Thermal magnetization of the spin-½ anisotropic XY antiferromagnet in a field on the square lattice at T = 16

The infinite square lattice has a site at each integer (x,y). Bonds join sites that differ by (1,0) or (0,1). Each site has Pauli matrices X, Y, Z, and H is the sum of 2 XᵢXⱼ + YᵢYⱼ over bonds and −3 Zᵢ over sites. Bound ⟨Z₁⟩, where spin 1 is on the site at (0,0), in any equilibrium state at temperature T = 16 that has all of H's symmetries.

Bounds are rounded outwards (lower ones down, upper ones up), unless marked "about". Gaps come from the printed numbers.

In equilibrium no local operator a can lower the free energy, which gives the energy–entropy balance ⟨a†[H,a]⟩/T ≥ ⟨a†a⟩ ln(⟨a†a⟩/⟨aa†⟩). The right side is convex, and so at least its tangent (1 + t)⟨a†a⟩ − c⟨aa†⟩ whenever c ≥ eᵗ.

Number the nearby sites 2 = (1,0), 3 = (−1,0), 4 = (0,1), 5 = (0,−1), 6 = (2,0), 7 = (1,1), 8 = (1,−1). Then [H, X₁] = −2iZ₁Y₂ − 2iZ₁Y₃ − 2iZ₁Y₄ − 2iZ₁Y₅ − 6iY₁ and [H, Z₁] = −4iY₁X₂ − 4iY₁X₃ + 2iX₁Y₂ + 2iX₁Y₃ − 4iY₁X₄ − 4iY₁X₅ + 2iX₁Y₄ + 2iX₁Y₅, and so on. Symmetry, with complex conjugation, reduces the averages needed below to m₁ = ⟨Z₁⟩, m₂ = ⟨X₁X₂⟩, m₃ = ⟨Y₁Y₂⟩, m₄ = ⟨Z₁Z₂⟩, m₅ = ⟨Z₁Y₂Y₃⟩, m₆ = ⟨Z₁Y₂Y₄⟩, m₇ = ⟨Z₁X₂X₃⟩, m₈ = ⟨Z₁X₂X₄⟩, m₉ = ⟨X₂X₃⟩, m₁₀ = ⟨X₂X₄⟩, m₁₁ = ⟨Y₂Y₃⟩, m₁₂ = ⟨Y₂Y₄⟩, m₁₃ = ⟨Y₁Y₂Z₃⟩, m₁₄ = ⟨Y₁Y₂Z₄⟩, m₁₅ = ⟨X₁X₂Z₃⟩ and m₁₆ = ⟨X₁X₂Z₄⟩. Each inequality is scaled to whole numbers.

For a lower bound:
a = X₂ + iY₂ + X₁ + iY₁ has ⟨a†a⟩ = 4 − 4m₁ + 2m₂ + 2m₃, ⟨aa†⟩ = 4 + 4m₁ + 2m₂ + 2m₃ and ⟨a†[H,a]⟩ = −24 + 12m₁ − 44m₂ − 28m₃ + 12m₄ − 4m₅ − 8m₆ − 8m₇ − 16m₈, and with t = −1/8, c = 23/26 gives −76 + 405m₁ − 142m₂ − 90m₃ + 39m₄ − 13m₅ − 26m₆ − 26m₇ − 52m₈ ≥ 0.
a = X₂ + iY₂ − X₁ − iY₁ has ⟨a†a⟩ = 4 − 4m₁ − 2m₂ − 2m₃, ⟨aa†⟩ = 4 + 4m₁ − 2m₂ − 2m₃ and ⟨a†[H,a]⟩ = −24 + 36m₁ − 20m₂ − 4m₃ − 12m₄ + 4m₅ + 8m₆ + 8m₇ + 16m₈, and with t = −1/8, c = 23/26 gives −76 + 483m₁ − 66m₂ − 14m₃ − 39m₄ + 13m₅ + 26m₆ + 26m₇ + 52m₈ ≥ 0.
a = X₂ + iY₂ − X₁Z₂ has ⟨a†a⟩ = 3 − 2m₁ − 2m₂, ⟨aa†⟩ = 3 + 2m₁ + 2m₂ and ⟨a†[H,a]⟩ = −4 + 12m₁ − 26m₂ − 14m₃ + 2m₅ + 4m₆ − 4m₇ − 8m₈ + 8m₉ + 16m₁₀, and with t = 1/4, c = 9/7 gives −8 + 326m₁ + 193m₂ − 49m₃ + 7m₅ + 14m₆ − 14m₇ − 28m₈ + 28m₉ + 56m₁₀ ≥ 0.
a = Z₂ − iX₁Y₂ + iY₁X₂ − Z₁ has ⟨a†a⟩ = 4 − 4m₂ − 4m₃ − 4m₄, ⟨aa†⟩ = 4 + 4m₂ + 4m₃ − 4m₄ and ⟨a†[H,a]⟩ = 24 − 72m₂ − 48m₃ − 24m₄ + 16m₉ + 32m₁₀ + 8m₁₁ + 16m₁₂, and with t = 1, c = 11/4 gives 9 + 29m₂ + 32m₃ − 9m₄ + 2m₉ + 4m₁₀ + m₁₁ + 2m₁₂ ≥ 0.
Added with weights 4, 5, 2, 16, these make −556 + 4687m₁ − 48m₂ − 16m₃ − 183m₄ + 27m₅ + 54m₆ − 2m₇ − 4m₈ + 88m₉ + 176m₁₀ + 16m₁₁ + 32m₁₂ ≥ 0. As no m exceeds 1 in size, m₁ ≥ −90/4687, about −0.019.

For an upper bound:
a = X₂ − iY₂ has ⟨a†a⟩ = 2 + 2m₁, ⟨aa†⟩ = 2 − 2m₁ and ⟨a†[H,a]⟩ = 12 + 12m₁ − 16m₂ − 8m₃, and with t = 1/2, c = 5/3 gives 13 − 67m₁ − 12m₂ − 6m₃ ≥ 0.
a = X₂ − iY₂ + X₁Z₂ − iY₁Z₂ has ⟨a†a⟩ = 4 + 4m₁ − 2m₂ − 2m₃, ⟨aa†⟩ = 4 − 4m₁ + 2m₂ + 2m₃ and ⟨a†[H,a]⟩ = 36 + 36m₁ − 68m₂ − 40m₃ + 8m₉ + 16m₁₀ + 4m₁₁ + 8m₁₂ − 4m₁₃ − 8m₁₄ − 8m₁₅ − 16m₁₆, and with t = 1, c = 11/4 gives 21 − 67m₁ + 21m₂ + 28m₃ + 2m₉ + 4m₁₀ + m₁₁ + 2m₁₂ − m₁₃ − 2m₁₄ − 2m₁₅ − 4m₁₆ ≥ 0.
Added with weights 4, 1, these make 73 − 335m₁ − 27m₂ + 4m₃ + 2m₉ + 4m₁₀ + m₁₁ + 2m₁₂ − m₁₃ − 2m₁₄ − 2m₁₅ − 4m₁₆ ≥ 0. As no m exceeds 1 in size, m₁ ≤ 122/335, about 0.364.

Imposing this for every a on k connected sites, at 12 equally spaced t up to ±0.6875, with stationarity and positive density matrices on k + 1 sites, is a semidefinite program. Gaps are relative to the last interval's midpoint, 0.179.
k | shapes of k sites | unknown averages | m₁ ≥ | m₁ ≤ | gap | time
1 | 1 | 4 | −0.101 | 0.350 | 252% | 0.08 s
2 | 1 | 20 | 0.133 | 0.221 | 49% | 0.2 s
3 | 2 | 127 | 0.147 | 0.211 | 36% | 4 s

At k = 3, the range is [−0.985, 0.985] without the balance inequalities, [0.147, 0.377] with only the negative t, [0.127, 0.211] with only the positive t, and [0.146, 0.214] with four t up to ±0.5625. Leaving out stationarity changes neither end by as much as 0.001. At other temperatures, with the t spaced to suit, it is [0.044, 0.049] at T = 64, [0.084, 0.101] at T = 32, [0.192, 0.421] at T = 8 and [0.137, 0.667] at T = 4.